Boundary terms in a cluster bound for the Hubbard model on a chain with four-rings and five sites per cell at n = 1

Spin-½ electrons move on an infinite one-dimensional lattice with sites A, B, C, D and E in each cell. Each cell's bonds, with the far end's cell offset in brackets, are of four types:
  α: A–D, D–E
  β: B–C
  γ: C–D
  δ: B–C(1), C–B(1)
Coordination numbers are 1 for A and E, 3 for B and D, and 4 for C.

  H = −Σ_bonds t T_ij + Σ_sites (U/2) q_i²,

with T_ij = Σ_σ (c†_iσ c_jσ + h.c.) and q_i = n_i − 1. Here t = 1 and U = 8. There is n = 1 electron per site, and e is the ground-state energy per site.

Take the clusters I = A0 B0 C0 D0 and II = C0 B1 C1 C2, with sites numbered 1 to 4 in that order. Sites are named by position, so B1 is site B of cell 1. Which equalities between the means of equivalent operators raise their lower bound on e most, starting from equal weights?

Bounds are rounded outwards (lower ones down, upper ones up). Gaps and percentages come from the printed numbers.

Averaging a ground state over the lattice's symmetries keeps its energy and gives equivalent terms equal means. The equivalent sites are A ~ E. So if a cluster operator h has the same total coefficient, for each type of term, as one cell of H, then 5e = ⟨h⟩, which is at least the lowest level λ of h over all sectors of particle number and Sᶻ. Particle–hole symmetry makes a chemical potential unnecessary. A cluster's means refer to the lowest state of h, or to a mixture if there are several. Cluster I has the bonds α 14, β 23, γ 34. Cluster II has the bonds β 23, δ 12 24. Equal weights on all their symmetric copies give
  h on I = −2 T_14 − (2/3) T_23 − T_34 + 8 q_1² + (8/3) q_2² + 1.6 q_3² + 4 q_4²,
  h on II = −(1/3) T_23 − (T_12 + T_24) + (4/3) q_2² + 0.8(q_1² + q_3² + q_4²),
and, adding the two λ, e ≥ −0.7296. The largest sector has 36 states. Some of the means that should agree are (uncertified)
  q_2² in I 0.073, q_2² in II 0.335;
  q_3² in I 0.106, q_1² in II 0.220, q_3² in II 0.024;
  T_23 in I 1.005, T_23 in II 0.336.

Upper bounds come from trial states. Uncorrelated sites, filled at random so as to minimize just the on-site terms, have energy 0. A Hartree–Fock state (local spins up to 0.48, a net spin of 0.10 per site) gives e ≤ −0.2883. Matrix-product states of bond dimension 16, 40 and 100 give e ≤ −0.3235, −0.3445 and −0.3477, the last with Sᶻ = 1/2 per cell. A gap is the distance from a lower bound to −0.3477, relative to the energy 0.3477 gained over the uncorrelated sites.

If operators F and G are equivalent in the lattice, a multiple of F − G may be added to h, and the best one forces ⟨F⟩ = ⟨G⟩. Below, operators are averaged over the permutations generated by (1 4) in II. We write S_i for the spin at i, X_ij = Σ_σ (c†_iσ c_jσ + h.c.)(n_i,−σ − ½) and Y_ij = Σ_σ (c†_iσ c_jσ + h.c.)(n_i,−σ − n_j,−σ)². For the five types of operator whose means disagree most, among simple ones on up to three orbitals, imposing just the most violated relation gives
  Y_23 in I − Y_23 in II, with mean 0.766: e ≥ −0.7006;
  T_23 in I − T_23 in II, with mean 0.669: e ≥ −0.7107;
  S_2·S_3 in II − S_2·S_3 in I, with mean 0.576: e ≥ −0.6866;
  q_2² in II − q_2² in I, with mean 0.262: e ≥ −0.6681;
  q_1² in II − q_3² in II, with mean 0.196: e ≥ −0.7026.
Each step below makes such trials and keeps the best, reoptimizing all coefficients. An arrow is a translation, and ~ another symmetry.
step | F | G | their sites | ⟨F⟩, ⟨G⟩ before | both after | lower bound | its rise as a share of the starting gap
1 | q_2² in II | q_2² in I | B1 → B0 | 0.335, 0.073 | 0.197 | −0.6681 | 16%
2 | Y_23 in I | Y_23 in II | B0 C0 → B1 C1 | 1.508, 0.182 | 0.559 | −0.5810 | 23%
3 | S_2·S_3 in II | S_2·S_3 in I | B1 C1 → B0 C0 | −0.232, −0.508 | −0.253 | −0.5749 | 1.6%
4 | q_1² in II | q_3² in II | C0 → C1 | 0.121, 0.058 | 0.096 | −0.5692 | 1.5%
5 | q_3² in I | q_3² in II | C0 → C1 | 0.124, 0.096 | 0.107 | −0.5680 | 0.3%
6 | T_23 in II | T_23 in I | B1 C1 → B0 C0 | 0.795, 0.755 | 0.736 | −0.5673 | 0.2%
7 | X_31 in II | X_13 in II | C1 C0 ~ C0 C1 | 0.076, 0.067 | 0.072 | −0.5672 | 0.03%

Steps 2, 3 and 7 bring in operators that h did not contain. Rounded to three decimals, the final certificate adds to h
  2.41(q_2² in II − q_2² in I) + 0.479(Y_23 in I − Y_23 in II) + 0.253(S_2·S_3 in II − S_2·S_3 in I) + 0.399(q_1² in II − q_3² in II) + 0.542(q_3² in I − q_3² in II) + 0.189(T_23 in II − T_23 in I) + 0.138(X_31 in II − X_13 in II).
With 0, 1, 2, … electrons the lowest levels are about 14.40, 5.55, 0.78, −1.484, −1.484, −1.484, 0.78, 5.55, 14.40 on I; 5.60, 1.26, −0.64, −1.351, −1.351, −1.351, −0.64, 1.26, 5.60 on II. The proved minima give e ≥ [−1.4844 − 1.3515]/5 ≥ −0.5672.

Optimizing the weights of H's terms imposes 4 relations and gives −0.5811. Whole families, with P_ij = c†_i↑ c†_i↓ c_j↓ c_j↑ + h.c., add to that:
family | more relations | lower bound | share of that gap closed
+ S_i·S_j | 1 | −0.5727 | 3.6%
+ Y_ij | 1 | −0.5766 | 1.9%
+ P_ij | 1 | −0.5803 | 0.3%
+ q_i q_j | 1 | −0.5804 | 0.3%
+ X_ij | 1 | −0.5807 | 0.2%
+ the families on up to two orbitals together | 6 | −0.5671 | 6.0%
The single families' largest mismatches at the optimized weights are S_2·S_3 in II −0.274 against S_2·S_3 in I −0.521; Y_23 in I 0.771 against Y_23 in II 0.673; P_23 in II 0.061 against P_23 in I 0.052; q_2 q_3 in I −0.052 against q_2 q_3 in II −0.061; X_31 in II 0.093 against X_13 in II 0.073.
The family q_i² q_j², with one relation, gains next to nothing alone and has no row. The last row took <0.1 s from a warm start, and the seven chosen relations reach 99.9% of its gain over their starting point.

The gap 0.2194 of the best bound splits among the terms of H by the difference of their uncertified means:
term | coefficient per site | mean in the bound | in the best trial state | part of the gap
q_i² on A and E | 1.6 | 0.0799 | 0.0398 | −0.0642
q_i² on B | 0.8 | 0.1884 | 0.0878 | −0.0805
q_i² on C | 0.8 | 0.1076 | 0.1094 | 0.0014
q_i² on D | 0.8 | 0.1170 | 0.0979 | −0.0153
T_ij on α bonds | −0.4 | 1.0278 | 0.6429 | 0.1540
T_ij on β bonds | −0.2 | 0.7526 | 0.4801 | 0.0545
T_ij on γ bonds | −0.2 | 0.5461 | 0.4374 | 0.0217
T_ij on δ bonds | −0.4 | 0.8861 | 0.5168 | 0.1477
These approximate parts add up to 0.2193.

Result: −0.5671 ≤ e ≤ −0.3477, a gap of 63%. The lower bound comes from adding the families on up to two orbitals together, by a separate certificate that is not shown. The best mean-field energy found, −0.2883, is too high by 0.0594 to 0.2788.